Closed-walk bounds for the Γ-matrix Kitaev model on a modulated square lattice, K = (2, 2, 3, 1)

Spins 3/2, each with five anticommuting Hermitian matrices Γ that square to 1, sit on an infinite square lattice with a periodic pattern of couplings. Its 2D cell has eight sites (A1 to A4, B1, B2, C, D), and B2(−1,0) is B2 shifted by (−1,0) cells. Each cell's 16 bonds form four symmetry classes:
class 1, K₁ = 2: A1–B1, A2–B2(−1,0), A3–B2, A4–B1 (making three-site paths)
class 2, K₂ = 2: A1–C(−1,−1), A2–C, A3–C, A4–C(0,−1) (making four-arm stars)
class 3, K₃ = 3: A1–D, A2–D(0,1), A3–D(1,1), A4–D (making four-arm stars)
class 4, K₄ = 1: A1–B2(−1,0), A2–B1, A3–B1, A4–B2 (making three-site paths)
A site uses a different Γ for each of its bonds in H = Σ K ΓᵢΓⱼ. Bound the ground-state energy per site, e, without assuming a flux sector.

Bounds are rounded outwards (lower ones down, upper ones up), and any percentage after “over” down. Gaps come from the printed bounds.

Kitaev's mapping turns H into free Majorana fermions with conserved bond signs uᵢⱼ = −uⱼᵢ = ±1. For the best signs, e = −⟨|ε|⟩/2, averaged over the eigenvalues ε of Mᵢⱼ = iKuᵢⱼ. Row sums show |ε| ≤ 12. The moments μₙ = ⟨εⁿ⟩ count closed walks, and odd loops cancel against their reverses. Let w₁, w₂, w₃, w₄ be the mean product of iu around these loops, from −1 (π flux) to 1:
w₁: A1–B1–A4–D, two squares a cell
w₂: A2–C–A4(0,1)–D(0,1), two squares a cell
w₃: A3–B1–A4–B2, two squares a cell
w₄: A2–B1–A3–C, two squares a cell
With ΣK² = 18 at A1, 10 at B1, 16 at C and 36 at D,
  μ₂ = 18
  μ₄ = 648 + 72w₁ + 72w₂ + 8w₃ + 8w₄
  μ₆ = 28206 + 6048w₁ + 6696w₂ + 552w₃ + 624w₄ + 1392v
where −1 ≤ v ≤ 1 averages the 16 further loops a cell that 6 steps can trace.

Cauchy–Schwarz gives e ≥ −√μ₂/2 ≥ −2.1214. An even polynomial that touches t = |ε| from above at 3 and 6 uses more:
  32076 + 6075t² − 108t⁴ + t⁶ − 26244t = (t − 3)²(t − 6)²(99 + 18t + t²) ≥ 0.
Averaging gives 26244⟨|ε|⟩ ≤ 99648 − 1728w₁ − 1080w₂ − 312w₃ − 240w₄ + 1392v, which is at most 104400, at w₁ = −1, w₂ = −1, w₃ = −1, w₄ = −1 and v = 1. So e ≥ −1450/729 > −1.9891.

For a trial sector, take u = 1 along each bond as listed, but −1 on A1–B1, A2–C, A3–D(1,1) and A4–B2, repeated in every cell. Then w₁ = −1, w₂ = −1, w₃ = −1 and w₄ = −1, and this sector has μ₄ = 488 and μ₆ = 15678. Hölder's inequality gives e ≤ −√(μ₂³/μ₄)/2 ≤ −1.7284, and polynomials under |ε| of degree 8 and 60 give −1.9066 and −1.9603. An uncertified band sum is −1.9606.

Any even polynomial above |ε| on [0, 12] bounds e from below once every loop is given its worst flux. A linear program picks one of each degree, and Sturm's theorem checks it. The last two columns describe the uncertified optimum, and like the gap they use the loop relations.
degree | loop types | e ≥ | with loop relations | relative gap to −1.9603 | touches at t | w₁, w₂, w₃, w₄
2 | 0 | −2.1214 | −2.1214 | 8.2% | 4.2 | –
4 | 4 | −2.0837 | −2.0837 | 6.3% | 4.1, 12.0 | −1, −1, −1, −1
6 | 8 | −1.9880 | −1.9880 | 1.4% | 2.8, 5.8 | −1, −1, −1, −1
8 | 36 | −1.9880 | −1.9857 | 1.3% | 2.8, 5.8, 12.0 | −1, −1, −1, −1
10 | 121 | −1.9880 | −1.9716 | 0.58% | 2.3, 4.5, 6.2 | −0.98, −0.98, −0.98, −0.98
The 3902 loop relations at degree 10 are among the linear inequalities that follow when two loops' signs fix that of a third.

The best lower bound is the table's entry for degree 10 with loop relations, from a separate polynomial that isn't printed. So −1.9716 ≤ e ≤ −1.9603. At degree 10 with the loop relations, w₁ ≥ −0.81 would force e ≥ −1.9601, so over 90% of those squares have π flux; and w₂ ≥ −0.76 would force e ≥ −1.9600, so over 88% of those squares have π flux; and w₃ ≥ −0.42 would force e ≥ −1.9600, so over 71% of those squares have π flux. Only w₁, w₂ and w₃ were tested in this way.